Bottom of the lowest band, from local energies, in a tetragonal lattice with space group P4/mbm

A particle in the infinite continuum has H = −∇² + V, where

V = −0.6 C₁ + 0.3 C₂
C₁ = cos z
C₂ = sin 2x sin y cos z − sin x sin 2y cos z

The coordinates are the phases bᵢ·r of the cell's reciprocal basis, so ∇² = ∂x² + ∂y² + 0.75∂z², with energies in units of ħ²b₁²/2m. Reciprocal vectors G = (h, j, l) have integer entries, and |G|² = h² + j² + 0.75l². Bound the least energy E₀, which is measured from V's mean.

Bounds are rounded outwards (lower ones down, upper ones up). Percentages come from the printed numbers.

Term by term V ≥ −(0.6×1 + 0.3×2) = −1.2, and subdividing the cell proves V ≥ v = −1.07. To improve on E₀ ≥ −1.07, write H = (∇ + ∇S)†·(∇ + ∇S) + ε, with S real and periodic. Here ε = V + ∇²S − |∇S|² is the local energy of exp(−S). The first term is nonnegative and annihilates exp(−S), so min ε ≤ E₀ ≤ max ε (Barta).

Build S from C₁ and C₂. Each symmetrized wave C below has −∇²C = tC, so its coefficient in ∇Cᵢ·∇Cⱼ is that in CᵢCⱼ times (tᵢ + tⱼ − t)/2.

wave | t | size at most
C₁ | 0.75 | 1
C₂ | 5.75 | 2
C₃ = cos x cos y | 2 | 1
C₄ = cos 2z | 3 | 1
C₅ = cos 2x + cos 2y | 4 | 2
C₆ = sin 2x sin y − sin x sin 2y | 5 | 2
C₇ = cos x cos y cos 2z | 5 | 1
C₈ = cos 2x cos 2z + cos 2y cos 2z | 7 | 2
C₉ = sin 2x sin y cos 2z − sin x sin 2y cos 2z | 8 | 2
C₁₀ = cos 3x cos y + cos x cos 3y | 10 | 2
C₁₁ = cos 3x cos y cos 2z + cos x cos 3y cos 2z | 13 | 2
C₁₂ = cos 4x + cos 4y | 16 | 2
C₁₃ = cos 3x cos 3y | 18 | 1
C₁₄ = cos 4x cos 2z + cos 4y cos 2z | 19 | 2
C₁₅ = cos 4x cos 2y + cos 2x cos 4y | 20 | 2
C₁₆ = cos 3x cos 3y cos 2z | 21 | 1
C₁₇ = cos 4x cos 2y cos 2z + cos 2x cos 4y cos 2z | 23 | 2

C₁² = 1/2 + (1/2) C₄, so |∇C₁|² = 3/8 − (3/8) C₄
C₁C₂ = (1/2) C₆ + (1/2) C₉, so ∇C₁·∇C₂ = (3/8) C₆ − (3/8) C₉
C₂² = 1/4 − (1/4) C₃ + (1/4) C₄ − (1/8) C₅ − (1/4) C₇ − (1/8) C₈ + (1/4) C₁₀ + (1/4) C₁₁ − (1/8) C₁₂ − (1/4) C₁₃ − (1/8) C₁₄ + (1/8) C₁₅ − (1/4) C₁₆ + (1/8) C₁₇, so |∇C₂|² = 23/16 − (19/16) C₃ + (17/16) C₄ − (15/32) C₅ − (13/16) C₇ − (9/32) C₈ + (3/16) C₁₀ − (3/16) C₁₁ + (9/32) C₁₂ + (13/16) C₁₃ + (15/32) C₁₄ − (17/32) C₁₅ + (19/16) C₁₆ − (23/32) C₁₇

For S = s₁C₁ + s₂C₂, ε has mean −0.375 s₁² − 1.4375 s₂², and its terms include C₁ times −0.6 − 0.75 s₁ and C₂ times 0.3 − 5.75 s₂.

The coefficients −0.8 and 6/115 would make ∇²S cancel V. Tuned for a term-by-term estimate, S = −0.4 C₁ + 0.052 C₂ gives
ε = −0.063887 − 0.3 C₁ + 0.001 C₂ + 0.003211 C₃ + 0.057127 C₄ + 0.0012675 C₅ + 0.0156 C₆ + 0.002197 C₇ + 0.0007605 C₈ − 0.0156 C₉ − 0.000507 C₁₀ + 0.000507 C₁₁ − 0.0007605 C₁₂ − 0.002197 C₁₃ − 0.0012675 C₁₄ + 0.0014365 C₁₅ − 0.003211 C₁₆ + 0.0019435 C₁₇.
The waves add up to at most 0.4493 in size, so E₀ ≥ −0.514.

Tuned for the true minimum, S = −0.48 C₁ + 0.057 C₂ gives
ε = −0.0910704375 − 0.24 C₁ − 0.02775 C₂ + 0.0038581875 C₃ + 0.0829479375 C₄ + 0.00152296875 C₅ + 0.02052 C₆ + 0.0026398125 C₇ + 0.00091378125 C₈ − 0.02052 C₉ − 0.0006091875 C₁₀ + 0.0006091875 C₁₁ − 0.00091378125 C₁₂ − 0.0026398125 C₁₃ − 0.00152296875 C₁₄ + 0.00172603125 C₁₅ − 0.0038581875 C₁₆ + 0.00233521875 C₁₇.
At (π/2, π/2, 0), ε ≈ −0.266, and subdivision proves −0.284 ≤ ε ≤ 0.29 everywhere.

Since min ε is concave in S, it can be maximized numerically, and then proved by subdivision. The listed waves join S in order of their terms' sizes in the last ε above. The shortfall is measured from the upper end of −0.20079 ≤ E₀ ≤ −0.20078, which Ritz's method and a Schur complement give in 596 fully symmetric functions (the ground state is positive, so it has that symmetry).

waves in S | rounded coefficients of C₁, C₂ | E₀ ≥ | relative shortfall | time
C₁ and C₂ | −0.48, 0.057 | −0.2823 | 41% | 0.1 s
+ C₄, C₆ | −0.63, 0.045 | −0.2290 | 14% | 1.0 s
+ C₃, C₉, C₁₇ | −0.64, 0.045 | −0.2255 | 12% | 1.5 s
+ C₅, C₇, C₁₄, C₁₅, C₁₆ | −0.63, 0.048 | −0.2212 | 10% | 0.6 s
+ C₈, C₁₀, C₁₁, C₁₂, C₁₃ | −0.63, 0.049 | −0.2178 | 8.5% | 0.6 s
+ 17 more from the previous row's ε | −0.71, 0.050 | −0.2029 | 1.1% | 1.1 s

Add one wave to C₁ and C₂ and optimize again, for six of the 15 others. C₃ with a rounded coefficient of 0.010 gives E₀ ≥ −0.2774 (removing 6.0% of the shortfall), C₄ with 0.029 gives −0.2601 (27%), C₆ with 0.0081 gives −0.2662 (20%) and C₉ with −0.0056 gives −0.2650 (21%). C₁₆ and C₁₇ each remove little or nothing.

Second-order perturbation theory gives −0.6²×(1/2)/0.75 − 0.3²×(1/4)/5.75 ≈ −0.2439, which is provably too low, by about 21% of |E₀|.